When does a Dirac level dive? Critical couplings of the softened Coulomb field tanh(25r)/r

In the continuum in three dimensions (ħ = c = 1, unit mass), the radial Dirac equations are G′ + κG/r = (1 + E − V)F and F′ − κF/r = (1 − E + V)G. Here V = −ζf, with f = tanh(25r)/r. For κ = −1, 1 and −2, bound the ζ at which the lowest level reaches the lower continuum, E = −1. Errors are relative to that ζ.

Bounds are rounded outwards (lower ones down, upper ones up). Errors come from the printed numbers.

At E = −1, eliminating F leaves the form ∫[(G′ + κG/r)²/(ζf) + (2 − ζf)G²] dr, which is positive until the level dives. Completing the square with any y(r) gives ζ ≥ inf L, where L = (2 + y′ − 2κy/r)/((1 + y²)f). Setting the form to zero for a trial G, with averages in G², gives ζ ≤ (1 + √(1 + PK))/P, with P = ⟨f⟩ and K = ⟨(G′/G + κ/r)²/f⟩. From a simple start, and with coefficients from convex optimization, each step adds the term that does best and can be rounded and proved in interval arithmetic, with near ties going to the shorter formula. A few of the others, picked by rank, are compared with it, using unrounded and uncertified optima. The tables give L at a few radii, the lower bound's error, and the time to round and prove it. Errors are measured from the middle of a validated node count's interval.

Take κ = −1.
1. With y = 0.9, L = (2 + 1.8/r)/(1.81f) ≥ 1.11, tightest at r ≈ 0.092.
2. Adding r/(0.1 + r) removes 89% of the error. That gain would be 97% as large with ln(1 + 50r) and 50% with r/(0.0025 + r²). The constant drops out. With y = 1.57r/(0.1 + r), y′ + 2y/r = 15.7(3 + 20r)/(1 + 10r)² and L ≥ 1.355, tightest at r ≈ 0.086 and 0.22.
3. Adding r/√(0.0004 + r²) removes 39% of the error. That gain would be 92% as large with ln(1 + 5r) and 13% with r/(0.04 + r²). With y = 1.73r/(0.1 + r) − 0.108r/√(0.0004 + r²), y′ + 2y/r = 17.3(3 + 20r)/(1 + 10r)² − 5.4(3 + 5000r²)/(1 + 2500r²)^(3/2) and L ≥ 1.367, tightest at r ≈ 0.054 and 0.28.
4. Adding r e^(−5r) removes 32% of the error. That gain would be 59% as large with r/(0.04 + r²) and under 1% with e^(−2r). With y = 1.94r/(0.1 + r) − 0.1r/√(0.0004 + r²) − 1.65r e^(−5r), y′ + 2y/r = 19.4(3 + 20r)/(1 + 10r)² − 5(3 + 5000r²)/(1 + 2500r²)^(3/2) + 1.65(5r − 3)e^(−5r) and L ≥ 1.373, tightest at r ≈ 0.065 and 0.39.
A node count gives 1.38577 < ζ < 1.38578.
step | L(0.02) | L(0.058) | L(0.14) | L(0.33) | L(1) | error | time
1 | 2.20 | 1.18 | 1.15 | 1.36 | 2.10 | 20% | 10 ms
2 | 1.583 | 1.369 | 1.358 | 1.366 | 1.641 | 2.2% | 30 ms
3 | 1.379 | 1.368 | 1.382 | 1.370 | 1.613 | 1.4% | 0.1 s
4 | 1.428 | 1.374 | 1.387 | 1.375 | 1.477 | 0.92% | 0.1 s
G = r e^(−8.5r) has P ≈ 7.65191 and K = ⟨8.5²/f⟩ ≈ 12.8717, so ζ ≤ 1.435 (3.6%). G = r² e^(−13r^(1/3)) has P ≈ 7.09646 and K = ⟨(1/r − 13/(3r^(2/3)))²/f⟩ ≈ 10.9772, so ζ ≤ 1.3926 (0.49%).

Take κ = 1.
1. With y = −0.9, L = (2 + 1.8/r)/(1.81f) ≥ 1.11, tightest at r ≈ 0.092.
2. Adding 1/√r removes 86% of the error. That gain would be 96% as large with r/(0.02 + r). With y = 0.5 − 0.444/√r, y′ − 2y/r = −1/r + 1.11/r^(3/2) and L ≥ 1.481, tightest at r ≈ 0.062 and 0.33.
3. Adding r/(0.05 + r) removes 85% of the error. That gain would be 85% as large with e^(−10r). With y = 7.6 − 1.366/√r − 6.306r/(0.05 + r), y′ − 2y/r = −15.2/r + 3.415/r^(3/2) + 126.12(1 + 40r)/(1 + 20r)² and L ≥ 1.5343, tightest at r ≈ 0.027 and 0.23.
A node count gives 1.54345 < ζ < 1.54346.
step | L(0.02) | L(0.05) | L(0.11) | L(0.26) | L(0.8) | error | time
1 | 2.20 | 1.24 | 1.13 | 1.28 | 1.88 | 28% | 10 ms
2 | 1.871 | 1.494 | 1.519 | 1.492 | 1.841 | 4.0% | 40 ms
3 | 1.5379 | 1.5360 | 1.5348 | 1.5345 | 1.707 | 0.59% | 0.1 s
G = r² e^(−12r) has P ≈ 5.88084 and K = ⟨(3/r − 12)²/f⟩ ≈ 12.9220, so ζ ≤ 1.67 (8.2%). G = r³ e^(−16r^(1/3)) has P ≈ 4.66002 and K = ⟨(4/r − 16/(3r^(2/3)))²/f⟩ ≈ 8.14576, so ζ ≤ 1.555 (0.75%).

Take κ = −2.
1. With y = 0.9, L = (2 + 3.6/r)/(1.81f) ≥ 2.12, tightest at r ≈ 0.11.
2. Adding r/(0.1 + r) removes 92% of the error. That gain would be 91% as large with ln(1 + 50r). The constant drops out. With y = 1.593r/(0.1 + r), y′ + 4y/r = 79.65(1 + 8r)/(1 + 10r)² and L ≥ 2.338, tightest at r ≈ 0.075 and 0.32.
A node count gives 2.35763 < ζ < 2.35764.
step | L(0.03) | L(0.075) | L(0.15) | L(0.31) | L(0.8) | error | time
1 | 3.18 | 2.17 | 2.16 | 2.33 | 2.87 | 10% | 10 ms
2 | 2.515 | 2.339 | 2.357 | 2.339 | 2.470 | 0.83% | 30 ms
G = r² e^(−15r) has P ≈ 7.23736 and K = ⟨15²/f⟩ ≈ 37.7221, so ζ ≤ 2.426 (2.9%). G = r^(7/2) e^(−21r^(1/3)) has P ≈ 6.63244 and K = ⟨(1.5/r − 7/r^(2/3))²/f⟩ ≈ 32.3815, so ζ ≤ 2.3656 (0.34%).

The local and trial bounds alone prove that κ = −1 dives before κ = 1, and prove that κ = 1 dives before κ = −2. With ζ = Z/137, they put the critical charge for κ = −1 between 188.1 and 190.8.